A lower bound from overlapping impurity models for a 12-site piece of the triangular lattice in the attractive Hubbard model

The sites, with one orbital each, lie on a triangular grid:

   1
 2   3   4       5
   6       7   8   9
10  11  12

The 16 nearest-neighbour bonds are 1–2–3–4, 7–8–9, 10–11–12, 1–3, 2–6, 3–6, 4–7, 5–8, 5–9, 6–10, 6–11 and 7–12. The Hamiltonian is H = −t Σ hᵢⱼ + U Σ nᵢ↑nᵢ↓, where hᵢⱼ = Σσ (c†ᵢσ cⱼσ + h.c.) hops along a bond. Here t = 1 and U = −2, so energies are in units of t.

We bound E₀, the lowest energy of this finite lattice model with 14 electrons, by writing H as small impurity models plus free electrons.

Bounds are rounded outwards (lower ones down, upper ones up, after a tiny safety margin that can shift even round values). Gaps and their percentages come from the printed numbers.

The one-electron levels are −2.990, −2.264, −1.762, −1.331, −0.264, 0.426, 0.589, 1, 1.209, 1.421, 1.743 and 2.222, so 14 free electrons close a shell below a gap of 0.411. The best determinant found gives −23.908 and a Lanczos vector of spin 0 over 627,264 determinants gives E₀ ≤ −24.576. The difference, 0.668, serves as the correlation energy.

Let P be the spin-summed density matrix of free electrons at a temperature τ. For τ = 1, the best of seven tried for single sites, the chemical potential is 0.64 and the occupations, each rounded from its full value, are 1.95, 1.90, 1.83, 1.76, 1.42, 1.11, 1.03, 0.82, 0.72, 0.63, 0.50 and 0.34. In P, site i is tied to just one other orbital, its bath fᵢ ∝ Σ Pᵢⱼcⱼ over j ≠ i. Since −2n↑n↓ = −(n − 1)² − (n − 1), we take from H, for each site, the two-orbital piece −(nᵢ − 1)² − vΣσ(c†ᵢσfᵢσ + h.c.) + a(nᵢ − 1) + b(Σσ f†ᵢσfᵢσ − 1), with fᵢ normalized. What remains has no interaction, and the lowest energies of all the parts add up to a lower bound, although the fᵢ overlap. A piece's lowest energy is taken over all electron numbers. Below, fᵢ is row i of 100P, rounded and without its smallest entries, for the first of the equivalent sites; v, a and b are tuned; and the slack is the piece's mean in the symmetry-averaged trial state less its bound.

sites | fᵢ ∝ | v | a | b | energy ≥ | slack
1 | 33c₂ + 31c₃ − 9c₆ − 5c₄ − 2c₁₀ − 2c₁₁ + 2c₁₂ | 0.46 | −0.38 | −0.21 | −1.5901 | 0.035
2 | 33c₁ + 31c₆ + 29c₃ − 7c₄ − 6c₁₀ − 5c₁₁ | 0.57 | −0.36 | −0.39 | −1.7501 | 0.076
3 | 37c₄ + 31c₁ + 29c₂ + 29c₆ − 5c₁₀ − 4c₁₁ − 3c₁₂ − 2c₇ − 2c₈ | 0.66 | −0.39 | −0.53 | −1.9259 | 0.073
4 | 37c₃ + 37c₇ − 7c₂ − 5c₁ − 4c₁₂ − 3c₆ − 3c₈ − 3c₁₁ | 0.55 | −0.47 | −0.27 | −1.7465 | 0.040
5, 9 | 35c₉ + 33c₈ − 5c₇ | 0.53 | −0.32 | −0.36 | −1.6801 | 0.065
6 | 33c₁₀ + 31c₂ + 31c₁₁ + 29c₃ − 9c₁ − 4c₁₂ − 3c₄ − 3c₇ | 0.67 | −0.42 | −0.51 | −1.9361 | 0.070
7 | 37c₄ + 37c₁₂ + 36c₈ − 5c₅ − 5c₉ − 3c₆ − 3c₁₁ − 2c₃ | 0.66 | −0.48 | −0.43 | −1.9134 | 0.066
8 | 36c₇ + 33c₅ + 33c₉ − 3c₄ − 3c₁₂ − 2c₃ − 2c₁₁ | 0.65 | −0.41 | −0.49 | −1.9001 | 0.073
10 | 34c₁₁ + 33c₆ − 6c₂ − 6c₁₂ − 5c₃ − 2c₁ | 0.54 | −0.43 | −0.29 | −1.7201 | 0.058
11 | 38c₁₂ + 34c₁₀ + 31c₆ − 5c₂ − 4c₃ − 3c₄ − 3c₇ − 2c₁ − 2c₈ | 0.68 | −0.44 | −0.51 | −1.9525 | 0.070
12 | 38c₁₁ + 37c₇ − 6c₁₀ − 4c₄ − 4c₆ − 3c₃ − 3c₈ + 2c₁ | 0.57 | −0.48 | −0.3 | −1.7801 | 0.049

The 12 pieces add up to at least −21.5751. H's one-body matrix less theirs has eigenvalues e = −0.083, 0.429, 0.560, 0.681, 0.730, 0.736, 0.737, 0.741, 0.941, 1.056, 1.304 and 1.718, and the remainder is Σ e(n − 1) over those orbitals, plus (U/2)(14 − 12) = −2. With 14 electrons Σ e(n − 1) is at least −1.971, so E₀ ≥ −2 − 1.971 − 21.5751 = −25.5461. The 12 pieces' slacks add up to 0.740, which is 76% of the 0.9701 between this and the upper bound. The pieces take so much hopping that the gap at the Fermi level shrinks from 0.411 to almost nothing in the remainder.

With P unrounded, τ sets how far the baths reach. A piece can also be a bond with its baths (orthogonalized to it and each other), any one-body terms and tuned shares of U. Each bound is found and verified in about 0.3 s for sites and 2.0 s for bonds, and gaps are shares of the correlation energy.

τ | neighbours' share of Σ Pᵢⱼ², i ≠ j | E₀ ≥ from 12 sites | gap | E₀ ≥ from 16 bonds | gap
0.1 | 76% | −26.126 | 232% | −25.033 | 68%
0.2 | 81% | −25.932 | 203% | −25.020 | 66%
0.3 | 86% | −25.749 | 176% | −25.026 | 67%
0.5 | 92% | −25.567 | 148% | −24.994 | 63%
0.7 | 95% | −25.507 | 139% | −24.990 | 62%
1 | 97% | −25.506 | 139% | −25.015 | 66%
2 | 99.5% | −25.593 | 152% | −25.086 | 76%

Without baths, the bounds and gaps are −29.192 (691%) for sites, −27.746 (475%) for bonds, −26.227 (247%) for triples and −25.425 (127%) for connected sets of four. At best, −24.990 ≤ E₀ ≤ −24.576. At other U, the best of those temperatures give:

U | best determinant | E₀ ≤ | τ | E₀ ≥ from sites | gap | τ | E₀ ≥ from bonds | gap
−0.5 | −17.3318 | −17.3778 | 0.1 | −17.5142 | 297% | 0.1 | −17.4191 | 90%
−1 | −19.491 | −19.671 | 0.3 | −20.118 | 248% | 0.1 | −19.811 | 78%
−4 | −34.115 | −35.545 | 2 | −37.026 | 104% | 1 | −36.171 | 44%
−8 | −59.208 | −60.482 | 2 | −62.034 | 122% | 2 | −61.014 | 42%